The saturation field of a spin-½ Heisenberg strip with three sites, three pentagons and two hexagons per cell

Each cell n ∈ ℤ has spins aₙ, bₙ and cₙ of length ½ (ħ = 1), and

H = H₀ − h Sᶻ_total, with H₀ = Σₙ [aₙ·bₙ + cₙ·aₙ₊₂ + aₙ·aₙ₊₁ + bₙ·cₙ + bₙ·cₙ₊₁].

Bracket h_sat, the least h at which the polarized state is a ground state.

Upper bounds are rounded up.

The polarized state has ⟨H₀⟩ = 1.25 per cell. A magnon (one spin lowered by a step) of momentum k costs an eigenvalue of h + T, where the Hermitian matrix T has

T_aa = −2 + cos k, T_bb = −1.5, T_cc = −1.5, T_ab = 0.5, T_ac = 0.5 e^(−2ik), T_bc = 0.5 (1 + e^(ik)).

With u = cos k, det(h + T) = h³ + uh² − 5h² − 3.5uh + 7.25h + u³ + 2u − 3. This is h(h − 1.5)(h − 2.5) at k = 0 and (h − 1.5)(h² − 4.5h + 4) at k = π. Over all k, the largest root in h occurs at k = π. Below it a magnon lowers the energy, so h_sat ≥ h₁ = (9 + √17)/4 ≈ 3.280776.

For each spin let ν = ½ − Sᶻ and β = S⁺. Then, summing the quadratic form over sites, H = const + β†(h + T)β + V, with

V = Σₙ [ν(aₙ)ν(bₙ) + ν(cₙ)ν(aₙ₊₂) + ν(aₙ)ν(aₙ₊₁) + ν(bₙ)ν(cₙ) + ν(bₙ)ν(cₙ₊₁)].

Every part is nonnegative at h₁, so h_sat = h₁ exactly.

For comparison, H is the sum of the translates of

K = a₂·b₂ + c₁·a₃ + a₂·a₃ + (1/2) (b₁·c₁ + b₂·c₂) + b₁·c₂ − h[(1/2) (aᶻ₂ + aᶻ₃ + bᶻ₁ + bᶻ₂ + cᶻ₁ + cᶻ₂)],

whose polarized state lies below all its states with 1, 2, 3 and 4 magnons beyond h ≈ 3.5514, 3.081, 2.474 and 1.540 respectively (no larger number needs more than the highest of these), so h_sat ≤ 3.552. Adding to K the best terms that cancel between translates gives 3.28078.

With coupling g on bₙ·cₙ₊₁, the cluster c₁…a₄ confirms each h₁ as h_sat to 0.00001:

g | h₁ | reached at
−1 | (5 + √57)/4 ≈ 3.1375 | k = π
0.25 | (15 + √113)/8 ≈ 3.2038 | k = π
0.5 | (4 + √6)/2 ≈ 3.2247 | k = π
1.5 | (5 + √3)/2 ≈ 3.3660 | k = π
2 | 3.5694 | k ≈ 0.277π
3 | 4.5158 | k ≈ 0.192π